Masses 1, 10 and 10 with charges 3, 1 and 3 in a 3D trap, at coupling 0.2

In the 3D continuum (ħ = 1), with no exchange symmetry imposed,
H = p₁²/2 + p₂²/20 + p₃²/20 + 3r₁²/2 + r₂²/2 + 3r₃²/2 + 0.6/r₁₂ + 1.8/r₁₃ + 0.6/r₂₃.
Bound the lowest energy E.

Final and intermediate bounds are rounded outwards (lower ones down, upper ones up), with their coefficients rounded in the safe direction. Gaps come from the printed bounds.

1. No repulsion. Dropping the positive repulsion leaves independent oscillators, so E ≥ (3/2)(√3 + √10/10 + √30/10) ≥ 3.894.

2. Tangents. By convexity in r², g/r ≥ 3g/(2d) − gr²/(2d³):
d = 1.4: 0.6/r₁₂ ≥ 0.6428 − 0.219r₁₂²/2
d = 1.3: 1.8/r₁₃ ≥ 2.0769 − 0.820r₁₃²/2
d = 1.2: 0.6/r₂₃ ≥ 0.75 − 0.348r₂₃²/2
The potential is then at least 3.4697 + Σ Kᵢⱼrᵢ·rⱼ/2, with K = [1.961, 0.219, 0.82; 0.219, 0.433, 0.348; 0.82, 0.348, 1.832].

3. A sum of squares. For symmetric B and the mass matrix M, Σ ‖(∇ⱼ + (Br)ⱼ)ψ‖²/(2mⱼ) ≥ 0 says that the kinetic energy plus r·BM⁻¹Br/2 is at least (3/2)Σ Bᵢᵢ/mᵢ. B = [1.38, 0.12, 0.46; 0.12, 1.93, 0.49; 0.46, 0.49, 3.97] leaves
K − BM⁻¹B = [0.034, 0.0077, −0.0033; 0.0077, 0.0221, 0.0037; −0.0033, 0.0037, 0.0203],
which is diagonally dominant, hence nonnegative. Dropping it, E ≥ 3.4697 + (3/2)(1.38 + 1.93/10 + 3.97/10) ≥ 6.424.

4. A Gaussian trial state. In exp(−r·Cr/20), ⟨pᵢ²⟩ = 0.15Cᵢᵢ, and each Cartesian component has the covariance 5C⁻¹. A component of rᵢⱼ has the variance σ² = 5(C⁻¹ᵢᵢ + C⁻¹ⱼⱼ − 2C⁻¹ᵢⱼ), and ⟨1/rᵢⱼ⟩ = √(2/π)/σ. Take C = [13, 1, 5; 1, 17, 6; 5, 6, 37], whose leading minors are 13, 220, 7307, with C⁻¹ = [593, −7, −79; −7, 456, −73; −79, −73, 220]/7307.
Kinetic energy: 0.075(13 + 17/10 + 37/10) = 1.38
Trap: (15/2)(3·593 + 456 + 3·220)/7307 ≤ 2.9715
Repulsion: √(2922.8/π)·(0.6/√1063 + 1.8/√971 + 0.6/√822) ≤ 2.9616
So E ≤ 1.38 + 2.9715 + 2.9616 ≤ 7.314.

Result: 6.424 ≤ E ≤ 7.314. The gap is 26.0% of the trial energy's rise above step 1, 3.42.

Second case. With no exchange symmetry imposed,
H = p₁²/2 + p₂²/20 + p₃²/20 + 3r₁²/2 + r₂²/2 + 3r₃²/2 + 3/r₁₂ + 9/r₁₃ + 3/r₂₃.

1. No repulsion. Dropping the positive repulsion leaves independent oscillators, so E ≥ (3/2)(√3 + √10/10 + √30/10) ≥ 3.89.

2. Tangents. By convexity in r², g/r ≥ 3g/(2d) − gr²/(2d³):
d = 2.003: 3/r₁₂ ≥ 2.246 − 0.374r₁₂²/2
d = 2: 9/r₁₃ ≥ 6.75 − 1.125r₁₃²/2
d = 2: 3/r₂₃ ≥ 2.25 − 0.375r₂₃²/2
The potential is then at least 11.246 + Σ Kᵢⱼrᵢ·rⱼ/2, with K = [1.501, 0.374, 1.125; 0.374, 0.251, 0.375; 1.125, 0.375, 1.5].

3. A sum of squares. B = [1.19, 0.26, 0.74; 0.26, 1.24, 0.43; 0.74, 0.43, 3.03] leaves
K − BM⁻¹B = [0.02338, 0.00054, 0.009; 0.00054, 0.01115, −0.00101; 0.009, −0.00101, 0.01582],
which is diagonally dominant, hence nonnegative. Dropping it, E ≥ 11.246 + (3/2)(1.19 + 1.24/10 + 3.03/10) ≥ 13.67.

4. A Gaussian trial state. Take C = [11, 3, 9; 3, 12, 4; 9, 4, 22], whose leading minors are 11, 123, 1774, with C⁻¹ = [248, −30, −96; −30, 161, −17; −96, −17, 123]/1774.
Kinetic energy: 0.075(11 + 12/10 + 22/10) = 1.08
Trap: (15/2)(3·248 + 161 + 3·123)/1774 ≤ 5.387
Repulsion: √(709.6/π)·(3/√469 + 9/√563 + 3/√318) ≤ 10.311
So E ≤ 1.08 + 5.387 + 10.311 ≤ 16.78.

Result: 13.67 ≤ E ≤ 16.78. The gap is 24.1% of the trial energy's rise above step 1, 12.89.